# A lower bound from local energies: two C–C π bonds and one C–C σ bond of 1,4-pentadiene

1,4-pentadiene (C₅H₈, SMILES C=CCC=C, with its heavy atoms numbered from the left). Bond lengths in Å: C1–C2, C4–C5 1.32; C3–C4 1.50. We keep 6 electrons in 6 atom-centred combinations of RHF/6-31G orbitals, and freeze the other 32. They are 1 = sp(C3→C4), 2 = sp(C4→C3), 3 = p(C1), 4 = p(C2), 5 = p(C4), 6 = p(C5). Only the Coulomb integrals (pp|qq) and the larger exchange integrals (pq|pq) are kept, and the mean field of the others is included in h. Off-diagonal elements of h that are smaller than 20 millihartree are dropped.

H = Σ h_pq E_pq + ½ Σ (pq|rs) (E_pq E_rs − δ_qr E_ps), where E_pq = a†_p↑ a_q↑ + a†_p↓ a_q↓. It is defined by these rounded integrals, in units of 5 millihartree, with h_pq = h_qp and (pq|rs) = (qp|rs) = (rs|pq). Any others are zero.
h11 = −402, h22 = −444, h33 = −264, h44 = −315, h55 = −399, h66 = −302, h12 = −90, h14 = 18, h34 = −31, h45 = −5, h56 = −32
(11|11) = 160, (11|22) = 100, (11|33) = 39, (11|44) = 60, (11|55) = 74, (11|66) = 46, (22|22) = 164, (22|33) = 32, (22|44) = 46, (22|55) = 124, (22|66) = 63, (33|33) = 120, (33|44) = 66, (33|55) = 30, (33|66) = 24, (44|44) = 125, (44|55) = 43, (44|66) = 30, (55|55) = 124, (55|66) = 66, (66|66) = 120
(25|25) = 14

Proved bounds are rounded outwards, and the gaps between them come from the printed numbers. Means, estimates and other approximate numbers below are rounded one at a time, so a list of them can miss its exact total in the last digit, and one that shows as zero may just be small. The bounds and gains that are used to compare choices come from unrounded coefficients, so a proof with rounded ones can differ from them. Choices that are combined are tuned again together, so their gains do not simply add.

The aim is to bound the lowest energy E with three up and three down electrons from below, using only a guess at the sizes of the ground state's amplitudes.

## A trial state

For an upper bound use a Gutzwiller state ψ. Start from the determinant with these molecular orbitals, given as unnormalized combinations of orbitals 1 to 6:
two electrons in each of (44, 50, 3, −3, 0, 0), (−2, 2, 50, 33, 1, −1) and (0, 0, −1, 1, 37, 50)
Expand it in occupations of the original orbitals, and multiply each term by g_p for every doubly occupied p, with g = (0.95, 0.75, 0.45, 0.9, 0.85, 0.5).
Let z1 be the number of electrons in orbital 1 minus one, m1 its up electrons minus its down electrons, and so on. Summing exactly over the determinants of ψ gives, after rounding,
⟨z⟩ ≈ (−0.01, 0.01, 0.04, −0.04, −0.02, 0.02)
⟨z²⟩ ≈ (0.42, 0.42, 0.29, 0.30, 0.30, 0.30)
The off-diagonal elements of h contribute −295.03 to its energy and the rest of H −1230.68, both rounded up, so E ≤ −1525.71.

## One square for each pair of determinants

Choose any positive number u_I for each determinant I. If H connects I and J by the element t, take the vector v = u_J |I⟩ ± u_I |J⟩, with the sign of t. The nonnegative operator |t| v v†/(u_I u_J) has that same element, and has |t| u_J/u_I and |t| u_I/u_J on its diagonal. Subtracting one of these for every such pair leaves a diagonal operator, with the values
e_I = H_II − Σ_J |H_IJ| u_J/u_I, summed over J ≠ I.
So E is at least the lowest of these local energies, which is Barta's inequality. The off-diagonal elements of H are the h_pq, for an electron that moves between p and q, and the exchange integrals (pq|pq), for two opposite spins that change places or a pair that moves. Measure the local energies from −1297, the lowest H_II, and write a determinant by what each orbital holds.

Taking every u = 1 gives Gershgorin's bound.

The lowest local energies are those of these determinants, and of any with the same sum:
|↑↓↑↓↓↑⟩: 0 − 2·90 − 2·32 − 2·31 − 2·18 = −342
|↑↓↓↑↓↑⟩: 0 − 2·90 − 2·32 − 2·31 − 2·5 = −316
|↑↓↑↓↑↓⟩: 14 − 2·90 − 2·32 − 2·31 − 2·18 − 14 − 2·5 = −352
So E ≥ −1297 − 352 = −1649. The mean local energy, weighted by u², is about −88.89.
That mean is the energy of u itself when the signs are ignored, so no choice of u can give a bound above it.

## Improving the guess

Raising u for a determinant raises its own local energy and lowers its neighbours'. So u should grow where the local energy is lowest. Take u to be a product of factors g^f, like a Jastrow factor, where each f is a simple function of the occupations. These are the families to try:
- each orbital's charge: z1, z2, z3, z4, z5, z6
- Gutzwiller factors: z1², z2², z3², z4², z5², z6²
- spins across the strong hops: m1 m2, m3 m4, m5 m6
- charges across the strong hops: z1 z2, z3 z4, z5 z6
- both ends of a strong hop charged: z1² z2², z3² z4², z5² z6²
- other pairs of charges: z1 z4, z1 z5, z1 z6, z2 z4, z2 z5, z2 z6
- other coupled spins: m1 m4, m2 m5, m4 m5
A family is promising if it accounts for much of the variation in the local energy. So each round shows the share of its variance, weighted by u², that a least-squares fit gains from the family. But the bound depends only on the lowest local energies, so a family helps only if it tells those determinants from their neighbours. The last column is the lowest local energy with that family added, when all the g are tuned to make it highest (computed, not proved). We take the best by that column, for up to four rounds. After each choice we tune the g with a preference for values near 1, round them, and then adjust them in steps of 0.01 to raise the bound. That preference, as well as the rounding, can leave the bound below the value in the table.

## Round 1

| family | share of the variance | lowest local energy |
| --- | --- | --- |
| each orbital's charge | 0% | −352.0 |
| Gutzwiller factors | 24% | −294.6 |
| spins across the strong hops | 29% | −282.9 |
| charges across the strong hops | 37% | −306.8 |
| both ends of a strong hop charged | 7% | −302.2 |
| other pairs of charges | 27% | −328.2 |
| other coupled spins | 1% | −328.3 |

Take spins across the strong hops. Tuning, rounding and adjusting the g gives
u = 0.88^(m1 m2) · 0.76^(m3 m4) · 0.83^(m5 m6)

The lowest local energies are those of these determinants, and of any with the same sum, where the ratios are shown rounded:
|↑↓↑↓↓↑⟩: 0 − 180·0.880 − 64·0.830 − 62·0.760 − 36·0.669 ≈ −282.72
|↑↓↑↓↑↓⟩: 14 − 180·0.8800 − 64·0.8300 − 62·0.7600 − 36·0.6688 − 14·0.5335 − 10·0.6308 ≈ −282.49
|020202⟩: 140 − 180·1.13636 − 62·1.31579 − 64·1.20482 − 60·1.00000 ≈ −283.23
So E ≥ −1297 − 283.24 = −1580.24. The mean local energy, weighted by u², is about −111.42.

## Round 2

| family | share of the variance | lowest local energy |
| --- | --- | --- |
| each orbital's charge | 0% | −282.1 |
| Gutzwiller factors | 7% | −269.3 |
| charges across the strong hops | 46% | −254.9 |
| both ends of a strong hop charged | 2% | −261.4 |
| other pairs of charges | 24% | −251.4 |
| other coupled spins | 1% | −277.2 |

Take other pairs of charges. Tuning, rounding and adjusting the g gives
u = 0.84^(m1 m2) · 0.69^(m3 m4) · 0.68^(m5 m6) · 1.45^(z1 z4) · 1.59^(z1 z5) · 1.15^(z1 z6) · 1.55^(z2 z4) · 1.33^(z2 z5) · 1.04^(z2 z6)

The lowest local energies are those of these determinants, and of any with the same sum, where the ratios are shown rounded:
|↑↓↑↓↓↑⟩: 0 − 180·0.8400 − 64·0.6800 − 62·0.6900 − 36·0.3997 ≈ −251.89
|↑↓20↓↑⟩: 51 − 62·1.44928 − 90·0.89793 − 90·0.78581 − 69·0.68000 − 18·0.84000 ≈ −252.43
|202002⟩: 197 − 180·1.204 − 64·1.590 − 62·1.356 − 36·1.293 ≈ −252.10
So E ≥ −1297 − 252.44 = −1549.44. The mean local energy, weighted by u², is about −140.09.

## Round 3

| family | share of the variance | lowest local energy |
| --- | --- | --- |
| each orbital's charge | 0% | −250.5 |
| Gutzwiller factors | 7% | −244.2 |
| charges across the strong hops | 36% | −240.0 |
| both ends of a strong hop charged | 6% | −240.7 |
| other coupled spins | 0% | −246.7 |

Take charges across the strong hops. Tuning, rounding and adjusting the g gives
u = 0.48^(m1 m2) · 0.34^(m3 m4) · 0.57^(m5 m6) · 1.23^(z1 z4) · 1.19^(z1 z5) · 1.18^(z1 z6) · 1.27^(z2 z4) · 1.01^(z2 z5) · 1.09^(z2 z6) · 0.58^(z1 z2) · 0.5^(z3 z4) · 0.82^(z5 z6)

The lowest local energies are those of these determinants, and of any with the same sum, where the ratios are shown rounded:
|02↑↓↑↓⟩: 68 − 180·1.20833 − 32·0.75654 − 31·0.70211 − 32·0.63869 − 31·0.65858 − 18·0.15528 − 5·0.23576 − 5·0.15931 ≈ −241.10
|2020↑↓⟩: 114 − 180·1.170276 − 62·1.424270 − 32·0.756539 − 32·0.638691 − 36·0.280866 − 5·0.234272 ≈ −240.88
|020202⟩: 140 − 180·1.07527 − 62·1.42427 − 64·1.32181 − 36·0.27851 − 10·0.33702 − 14·0.08335 ≈ −241.01
So E ≥ −1297 − 241.1 = −1538.1. The mean local energy, weighted by u², is about −212.21.

## Round 4

| family | share of the variance | lowest local energy |
| --- | --- | --- |
| each orbital's charge | 1% | −239.5 |
| Gutzwiller factors | 4% | −237.8 |
| both ends of a strong hop charged | 3% | −239.9 |
| other coupled spins | 1% | −235.6 |

Take other coupled spins. Tuning, rounding and adjusting the g gives
u = 0.47^(m1 m2) · 0.35^(m3 m4) · 0.6^(m5 m6) · 1.23^(z1 z4) · 1.16^(z1 z5) · 1.22^(z1 z6) · 1.27^(z2 z4) · 1.04^(z2 z5) · 1.19^(z2 z6) · 0.55^(z1 z2) · 0.51^(z3 z4) · 0.88^(z5 z6) · 0.99^(m1 m4) · 1.03^(m2 m5) · 0.99^(m4 m5)

The lowest local energies are those of these determinants, and of any with the same sum, where the ratios are shown rounded:
|↑↓↑↓↓↑⟩: 0 − 180·0.82136 − 64·0.66865 − 62·0.68627 − 36·0.13374 ≈ −238.00
|↑↓↓↓↑↑⟩: 14 − 180·0.8714 − 10·4.8072 − 36·1.0700 − 14·0.6014 ≈ −237.86
|↑↓↑↓02⟩: 57 − 90·0.9204 − 90·0.7776 − 32·1.4956 − 32·1.4383 − 62·0.6794 − 18·0.1393 − 18·0.1259 − 5·0.3141 ≈ −238.17
So E ≥ −1297 − 238.18 = −1535.18. The mean local energy, weighted by u², is about −211.82.

## Where the slack is

The bound is about 9.47 below the upper bound. In ψ the squares account for 2.68 of that, and local energies above the lowest for 6.78. Rounding accounts for the remaining 0.01. A perfect u would make all the local energies equal, and give about −1526.44 (computed, not proved), which is the lowest energy if every off-diagonal element of H is made negative. That is E itself, to these digits, so the fermions' signs cost nothing here.

## Result

So −1535.18 ≤ E ≤ −1525.71 is proved for this Hamiltonian. The window is 9.47 wide (about 47 millihartree). Diagonalizing in floating point gives E ≈ −1526.44, which isn't part of the proof.

# The same method for two C–C π bonds and one C–C σ bond of 1,4-pentadiene with its C3–C4 bond stretched to 1.70 Å

1,4-pentadiene (C₅H₈, SMILES C=CCC=C, with its heavy atoms numbered from the left), with its C3–C4 bond stretched from 1.50 to 1.70 Å. Bond lengths in Å: C1–C2, C4–C5 1.32. We keep 6 electrons in 6 atom-centred combinations of RHF/6-31G orbitals, and freeze the other 32. They are 1 = sp(C3→C4), 2 = sp(C4→C3), 3 = p(C1), 4 = p(C2), 5 = p(C4), 6 = p(C5). Only the Coulomb integrals (pp|qq) and the larger exchange integrals (pq|pq) are kept, and the mean field of the others is included in h. Off-diagonal elements of h that are smaller than 20 millihartree are dropped.

H = Σ h_pq E_pq + ½ Σ (pq|rs) (E_pq E_rs − δ_qr E_ps), where E_pq = a†_p↑ a_q↑ + a†_p↓ a_q↓. It is defined by these rounded integrals, in units of 5 millihartree, with h_pq = h_qp and (pq|rs) = (qp|rs) = (rs|pq). Any others are zero.
h11 = −382, h22 = −429, h33 = −260, h44 = −308, h55 = −387, h66 = −296, h12 = −65, h14 = 18, h34 = −31, h45 = −4, h56 = −31
(11|11) = 150, (11|22) = 89, (11|33) = 39, (11|44) = 60, (11|55) = 68, (11|66) = 43, (22|22) = 155, (22|33) = 30, (22|44) = 44, (22|55) = 120, (22|66) = 62, (33|33) = 120, (33|44) = 66, (33|55) = 29, (33|66) = 23, (44|44) = 125, (44|55) = 40, (44|66) = 28, (55|55) = 124, (55|66) = 66, (66|66) = 121
(25|25) = 13

The aim is to bound the lowest energy E with three up and three down electrons from below, using only a guess at the sizes of the ground state's amplitudes.

## A trial state

For an upper bound use a Gutzwiller state ψ. Start from the determinant with these molecular orbitals, given as unnormalized combinations of orbitals 1 to 6:
two electrons in each of (41, 50, 3, −4, 0, 0), (−3, 2, 50, 33, 1, −1) and (0, 0, −1, 1, 37, 50)
Expand it in occupations of the original orbitals, and multiply each term by g_p for every doubly occupied p, with g = (0.95, 0.65, 0.45, 0.95, 0.8, 0.5).
Summing exactly over the determinants of ψ gives, after rounding,
⟨z⟩ ≈ (−0.01, 0.01, 0.03, −0.03, −0.04, 0.04)
⟨z²⟩ ≈ (0.39, 0.38, 0.30, 0.31, 0.29, 0.29)
The off-diagonal elements of h contribute −242.606 to its energy and the rest of H −1203.365, both rounded up, so E ≤ −1445.97.

## One square for each pair of determinants

The off-diagonal elements of H are the h_pq, for an electron that moves between p and q, and the exchange integrals (pq|pq), for two opposite spins that change places or a pair that moves. Measure the local energies from −1268, the lowest H_II, and write a determinant by what each orbital holds.

Taking every u = 1 gives Gershgorin's bound.

The lowest local energies are those of these determinants, and of any with the same sum:
|↑↓↑↓↓↑⟩: 0 − 2·65 − 4·31 − 2·18 = −290
|↑↓↓↑↓↑⟩: 0 − 2·65 − 4·31 − 2·4 = −262
|↑↓↑↓↑↓⟩: 13 − 2·65 − 4·31 − 2·18 − 13 − 2·4 = −298
So E ≥ −1268 − 298 = −1566. The mean local energy, weighted by u², is about −57.63.

## Improving the guess

Take u to be a product of factors g^f, like a Jastrow factor, where each f is a simple function of the occupations. These are the families to try:
- each orbital's charge: z1, z2, z3, z4, z5, z6
- Gutzwiller factors: z1², z2², z3², z4², z5², z6²
- spins across the strong hops: m1 m2, m3 m4, m5 m6
- charges across the strong hops: z1 z2, z3 z4, z5 z6
- both ends of a strong hop charged: z1² z2², z3² z4², z5² z6²
- other pairs of charges: z1 z4, z1 z5, z1 z6, z2 z4, z2 z5, z2 z6
- other coupled spins: m1 m4, m2 m5, m4 m5
The last column is the lowest local energy with that family added, when all the g are tuned to make it highest (computed, not proved).

## Round 1

| family | share of the variance | lowest local energy |
| --- | --- | --- |
| each orbital's charge | 0% | −298.0 |
| Gutzwiller factors | 29% | −241.6 |
| spins across the strong hops | 24% | −229.7 |
| charges across the strong hops | 33% | −255.7 |
| both ends of a strong hop charged | 10% | −250.2 |
| other pairs of charges | 24% | −274.9 |
| other coupled spins | 0% | −275.2 |

Take spins across the strong hops. Tuning, rounding and adjusting the g gives
u = 0.82^(m1 m2) · 0.74^(m3 m4) · 0.89^(m5 m6)

The lowest local energies are those of these determinants, and of any with the same sum, where the ratios are shown rounded:
|↑↓↑↓↓↑⟩: 0 − 130·0.8200 − 62·0.8900 − 62·0.7400 − 36·0.6068 ≈ −229.50
|↑↓↑↓↑↓⟩: 13 − 130·0.8200 − 62·0.8900 − 62·0.7400 − 36·0.6068 − 13·0.5326 − 8·0.6586 ≈ −228.70
|020202⟩: 139 − 130·1.21951 − 62·1.35135 − 62·1.12360 − 57·1.00000 ≈ −229.98
So E ≥ −1268 − 229.99 = −1497.99. The mean local energy, weighted by u², is about −78.76.

## Round 2

| family | share of the variance | lowest local energy |
| --- | --- | --- |
| each orbital's charge | 0% | −227.7 |
| Gutzwiller factors | 9% | −219.3 |
| charges across the strong hops | 43% | −207.0 |
| both ends of a strong hop charged | 3% | −211.6 |
| other pairs of charges | 21% | −201.1 |
| other coupled spins | 1% | −224.2 |

Take other pairs of charges. Tuning, rounding and adjusting the g gives
u = 0.78^(m1 m2) · 0.68^(m3 m4) · 0.69^(m5 m6) · 1.27^(z1 z4) · 1.58^(z1 z5) · 1.12^(z1 z6) · 1.36^(z2 z4) · 1.15^(z2 z5) · 0.9^(z2 z6)

The lowest local energies are those of these determinants, and of any with the same sum, where the ratios are shown rounded:
|↑↓↑↓↓↑⟩: 0 − 130·0.7800 − 62·0.6900 − 62·0.6800 − 36·0.4176 ≈ −201.37
|↑↓20↓↑⟩: 51 − 62·1.47059 − 65·0.83528 − 65·0.72838 − 66·0.69000 − 18·0.78000 ≈ −201.39
|020202⟩: 139 − 130·1.0844 − 62·1.3733 − 62·1.3127 − 36·0.6620 − 8·0.6797 − 13·0.2674 ≈ −201.25
So E ≥ −1268 − 201.4 = −1469.4. The mean local energy, weighted by u², is about −99.65.

## Round 3

| family | share of the variance | lowest local energy |
| --- | --- | --- |
| each orbital's charge | 0% | −199.0 |
| Gutzwiller factors | 5% | −195.1 |
| charges across the strong hops | 36% | −191.1 |
| both ends of a strong hop charged | 2% | −191.6 |
| other coupled spins | 0% | −195.5 |

Take charges across the strong hops. Tuning, rounding and adjusting the g gives
u = 0.57^(m1 m2) · 0.36^(m3 m4) · 0.53^(m5 m6) · 1.28^(z1 z4) · 1.19^(z1 z5) · 1.22^(z1 z6) · 1.34^(z2 z4) · 1.07^(z2 z5) · 1.22^(z2 z6) · 0.73^(z1 z2) · 0.53^(z3 z4) · 0.78^(z5 z6)

The lowest local energies are those of these determinants, and of any with the same sum, where the ratios are shown rounded:
|↑↓↑↓↓↑⟩: 0 − 130·0.78082 − 62·0.67949 − 62·0.67925 − 36·0.16031 ≈ −191.52
|↑↑↓↓↑↓⟩: 0 − 36·3.8073 − 62·0.6795 − 8·1.4722 ≈ −190.97
|02↑↓↑↓⟩: 65 − 130·1.2807 − 31·0.7557 − 31·0.7111 − 31·0.6488 − 31·0.6110 − 18·0.1961 − 4·0.2221 − 4·0.1639 ≈ −191.09
So E ≥ −1268 − 191.52 = −1459.52. The mean local energy, weighted by u², is about −161.39.

## Round 4

| family | share of the variance | lowest local energy |
| --- | --- | --- |
| each orbital's charge | 1% | −189.3 |
| Gutzwiller factors | 6% | −188.4 |
| both ends of a strong hop charged | 4% | −191.1 |
| other coupled spins | 1% | −186.4 |

Take other coupled spins. Tuning, rounding and adjusting the g gives
u = 0.56^(m1 m2) · 0.37^(m3 m4) · 0.56^(m5 m6) · 1.27^(z1 z4) · 1.16^(z1 z5) · 1.22^(z1 z6) · 1.32^(z2 z4) · 1.07^(z2 z5) · 1.26^(z2 z6) · 0.69^(z1 z2) · 0.54^(z3 z4) · 0.83^(z5 z6) · 0.98^(m1 m4) · 1.04^(m2 m5) · 0.99^(m4 m5)

The lowest local energies are those of these determinants, and of any with the same sum, where the ratios are shown rounded:
|↑↓↑↓↓↑⟩: 0 − 130·0.7648 − 62·0.6783 − 62·0.6553 − 36·0.1615 ≈ −187.92
|↑↓↓↑↑↓⟩: 13 − 130·0.8613 − 62·0.7088 − 62·0.7062 − 13·0.1003 ≈ −188.00
|↑↓20↓↑⟩: 51 − 65·0.8111 − 65·0.7508 − 31·1.4744 − 31·1.4447 − 62·0.6487 − 18·0.3055 − 4·0.2967 ≈ −187.92
So E ≥ −1268 − 188.01 = −1456.01. The mean local energy, weighted by u², is about −160.32.

## Where the slack is

The bound is about 10.04 below the upper bound. In ψ the squares account for 2.92 of that, and local energies above the lowest for 7.12. A perfect u would make all the local energies equal, and give about −1446.84 (computed, not proved), which is the lowest energy if every off-diagonal element of H is made negative. The rest of the way to E is the price of ignoring the signs, which can't all be favourable around every loop of moves.

## Result

So −1456.01 ≤ E ≤ −1445.97 is proved for this Hamiltonian. The window is 10.04 wide (about 50 millihartree). Diagonalizing in floating point gives E ≈ −1446.83, which isn't part of the proof.

# The same method for two C–C π bonds and one C–C σ bond of 1,4-pentadiene with its C3–C4 bond stretched to 3.15 Å

1,4-pentadiene (C₅H₈, SMILES C=CCC=C, with its heavy atoms numbered from the left), with its C3–C4 bond stretched from 1.50 to 3.15 Å. Bond lengths in Å: C1–C2, C4–C5 1.32. We keep 6 electrons in 6 atom-centred combinations of RHF/6-31G orbitals, and freeze the other 32. They are 1 = p(C3→C4), 2 = sp(C4→C3), 3 = p(C1), 4 = p(C2), 5 = p(C4), 6 = p(C5). Only the Coulomb integrals (pp|qq) and the larger exchange integrals (pq|pq) are kept, and the mean field of the others is included in h. Off-diagonal elements of h that are smaller than 20 millihartree are dropped.

H = Σ h_pq E_pq + ½ Σ (pq|rs) (E_pq E_rs − δ_qr E_ps), where E_pq = a†_p↑ a_q↑ + a†_p↓ a_q↓. It is defined by these rounded integrals, in units of 5 millihartree, with h_pq = h_qp and (pq|rs) = (qp|rs) = (rs|pq). Any others are zero.
h11 = −286, h22 = −348, h33 = −240, h44 = −273, h55 = −331, h66 = −272, h12 = −13, h14 = 19, h34 = −31, h56 = −30
(11|11) = 116, (11|22) = 47, (11|33) = 38, (11|44) = 58, (11|55) = 39, (11|66) = 30, (22|22) = 121, (22|33) = 24, (22|44) = 30, (22|55) = 105, (22|66) = 59, (33|33) = 120, (33|44) = 66, (33|55) = 22, (33|66) = 18, (44|44) = 125, (44|55) = 27, (44|66) = 21, (55|55) = 123, (55|66) = 66, (66|66) = 122
(25|25) = 9

The aim is to bound the lowest energy E with three up and three down electrons from below, using only a guess at the sizes of the ground state's amplitudes.

## A trial state

For an upper bound use a Gutzwiller state ψ. Start from the determinant with these molecular orbitals, given as unnormalized combinations of orbitals 1 to 6:
two electrons in each of (7, 20, 1, −1, 0, 0), (−2, 1, 10, 7, 0, 0) and (0, 0, 0, 0, 19, 20)
Expand it in occupations of the original orbitals, and multiply each term by g_p for every doubly occupied p, with g = (0.75, 0.15, 0.45, 0.9, 0.65, 0.65).
Summing exactly over the determinants of ψ gives, after rounding,
⟨z⟩ ≈ (−0.04, 0.06, 0.02, −0.03, −0.03, 0.03)
⟨z²⟩ ≈ (0.16, 0.12, 0.29, 0.31, 0.30, 0.30)
The off-diagonal elements of h contribute −134.40 to its energy and the rest of H −1061.24, both rounded up, so E ≤ −1195.64.

## One square for each pair of determinants

The off-diagonal elements of H are the h_pq, for an electron that moves between p and q, and the exchange integrals (pq|pq), for two opposite spins that change places or a pair that moves. Measure the local energies from −1109, the lowest H_II, and write a determinant by what each orbital holds.

Taking every u = 1 gives Gershgorin's bound.

The lowest local energies are those of these determinants, and of any with the same sum:
|↑↓↑↓↓↑⟩: 0 − 2·31 − 2·30 − 2·19 − 2·13 = −186
|↑↓↑↓↑↓⟩: 9 − 2·31 − 2·30 − 2·19 − 2·13 − 9 = −186
|↑↓↓↑↑↓⟩: 9 − 2·31 − 2·30 − 2·13 − 9 = −148
So E ≥ −1109 − 186 = −1295. The mean local energy, weighted by u², is about 7.31.

## Improving the guess

Take u to be a product of factors g^f, like a Jastrow factor, where each f is a simple function of the occupations. These are the families to try:
- each orbital's charge: z1, z2, z3, z4, z5, z6
- Gutzwiller factors: z1², z2², z3², z4², z5², z6²
- spins across the strong hops: m1 m2, m1 m4, m3 m4, m5 m6
- charges across the strong hops: z1 z2, z1 z4, z3 z4, z5 z6
- both ends of a strong hop charged: z1² z2², z1² z4², z3² z4², z5² z6²
- other pairs of charges: z1 z3, z1 z5, z1 z6, z2 z4, z2 z5, z2 z6
- other coupled spins: m2 m5
The last column is the lowest local energy with that family added, when all the g are tuned to make it highest (computed, not proved).

## Round 1

| family | share of the variance | lowest local energy |
| --- | --- | --- |
| each orbital's charge | 1% | −186.0 |
| Gutzwiller factors | 34% | −134.7 |
| spins across the strong hops | 16% | −119.6 |
| charges across the strong hops | 31% | −146.5 |
| both ends of a strong hop charged | 16% | −143.4 |
| other pairs of charges | 22% | −186.0 |
| other coupled spins | 0% | −186.0 |

Take spins across the strong hops. Tuning, rounding and adjusting the g gives
u = 0.67^(m1 m2) · 0.88^(m1 m4) · 0.74^(m3 m4) · 0.79^(m5 m6)

The lowest local energies are those of these determinants, and of any with the same sum, where the ratios are shown rounded:
|↑↓↑↓↓↑⟩: 0 − 60·0.7900 − 62·0.6512 − 38·0.4363 − 26·0.5896 ≈ −119.68
|↑↓↓↑↓↑⟩: 0 − 62·0.841 − 60·0.790 − 26·0.761 ≈ −119.33
|020202⟩: 131 − 62·1.3514 − 60·1.2658 − 38·1.1364 − 26·1.4925 − 9·1.0000 ≈ −119.72
So E ≥ −1109 − 119.73 = −1228.73. The mean local energy, weighted by u², is about −16.60.

## Round 2

| family | share of the variance | lowest local energy |
| --- | --- | --- |
| each orbital's charge | 1% | −116.1 |
| Gutzwiller factors | 11% | −118.5 |
| charges across the strong hops | 41% | −110.9 |
| both ends of a strong hop charged | 4% | −112.3 |
| other pairs of charges | 17% | −106.1 |
| other coupled spins | 0% | −117.8 |

Take other pairs of charges. Tuning, rounding and adjusting the g gives
u = 0.72^(m1 m2) · 0.87^(m1 m4) · 0.67^(m3 m4) · 0.63^(m5 m6) · 1.61^(z1 z3) · 1.05^(z1 z5) · 1.07^(z1 z6) · 0.81^(z2 z4) · 0.96^(z2 z5) · 1.03^(z2 z6)

The lowest local energies are those of these determinants, and of any with the same sum, where the ratios are shown rounded:
|↑↓↓↑↓↑⟩: 0 − 62·0.7701 − 60·0.6300 − 26·0.8276 ≈ −107.06
|↑↑↓↓↑↓⟩: 0 − 38·1.8035 − 60·0.6300 ≈ −106.33
|↑↓↑↓↓↑⟩: 0 − 60·0.6300 − 62·0.5829 − 26·0.6264 − 38·0.4197 ≈ −106.17
So E ≥ −1109 − 107.07 = −1216.07. The mean local energy, weighted by u², is about −20.40.

## Round 3

| family | share of the variance | lowest local energy |
| --- | --- | --- |
| each orbital's charge | 1% | −105.4 |
| Gutzwiller factors | 8% | −97.8 |
| charges across the strong hops | 30% | −97.9 |
| both ends of a strong hop charged | 2% | −100.7 |
| other coupled spins | 0% | −104.6 |

Take Gutzwiller factors. Tuning, rounding and adjusting the g gives
u = 0.71^(m1 m2) · 0.89^(m1 m4) · 0.64^(m3 m4) · 0.71^(m5 m6) · 1.14^(z1 z3) · 1.34^(z1 z5) · 1.35^(z1 z6) · 1.12^(z2 z4) · 1.21^(z2 z5) · 1.49^(z2 z6) · 0.68^(z1²) · 1.03^(z2²) · 0.89^(z3²) · 1.17^(z4²) · 0.95^(z5²) · 0.93^(z6²)

The lowest local energies are those of these determinants, and of any with the same sum, where the ratios are shown rounded:
|↑↓↓↑↓↑⟩: 0 − 62·0.749 − 60·0.627 − 26·0.559 ≈ −98.59
|↑↓20↓↑⟩: 53 − 31·1.6860 − 31·1.3355 − 60·0.6273 − 13·0.6349 − 19·0.3620 − 13·0.3895 ≈ −98.50
|022002⟩: 156 − 62·1.916 − 60·1.304 − 26·2.101 − 9·0.315 ≈ −98.49
So E ≥ −1109 − 98.6 = −1207.6. The mean local energy, weighted by u², is about −31.58.

## Round 4

| family | share of the variance | lowest local energy |
| --- | --- | --- |
| each orbital's charge | 1% | −96.2 |
| charges across the strong hops | 46% | −94.0 |
| both ends of a strong hop charged | 7% | −94.3 |
| other coupled spins | 0% | −95.4 |

Take charges across the strong hops. Tuning, rounding and adjusting the g gives
u = 0.67^(m1 m2) · 0.91^(m1 m4) · 0.62^(m3 m4) · 0.67^(m5 m6) · 1.31^(z1 z3) · 1.05^(z1 z5) · 1.1^(z1 z6) · 0.98^(z2 z5) · 1.27^(z2 z6) · 0.87^(z1²) · 0.46^(z2²) · 0.63^(z3²) · 0.92^(z4²) · 0.96^(z5²) · 0.78^(z6²) · 0.65^(z1 z2) · 1.16^(z1 z4) · 0.55^(z3 z4) · 0.81^(z5 z6)

The lowest local energies are those of these determinants, and of any with the same sum, where the ratios are shown rounded:
|↑↓20↓↑⟩: 53 − 31·1.6819 − 31·1.3928 − 60·0.6194 − 13·0.4659 − 19·0.2660 − 13·0.3653 ≈ −95.34
|↑↑↓↓02⟩: 59 − 60·1.6145 − 19·1.5835 − 19·1.4428 ≈ −95.37
|22↑00↓⟩: 74 − 19·4.14948 − 19·1.59506 − 9·2.60947 − 31·0.60637 − 30·0.59847 ≈ −95.38
So E ≥ −1109 − 95.39 = −1204.39. The mean local energy, weighted by u², is about −62.63.

## Where the slack is

The bound is about 8.75 below the upper bound. In ψ the squares account for 2.07 of that, and local energies above the lowest for 6.67. Rounding accounts for the remaining 0.01. A perfect u would give about −1196.98 (computed, not proved), which is the lowest energy if every off-diagonal element of H is made negative. That is E itself, to these digits, so the fermions' signs cost nothing here.

## Result

So −1204.39 ≤ E ≤ −1195.64 is proved for this Hamiltonian. The window is 8.75 wide (about 44 millihartree). Diagonalizing in floating point gives E ≈ −1196.98, which isn't part of the proof.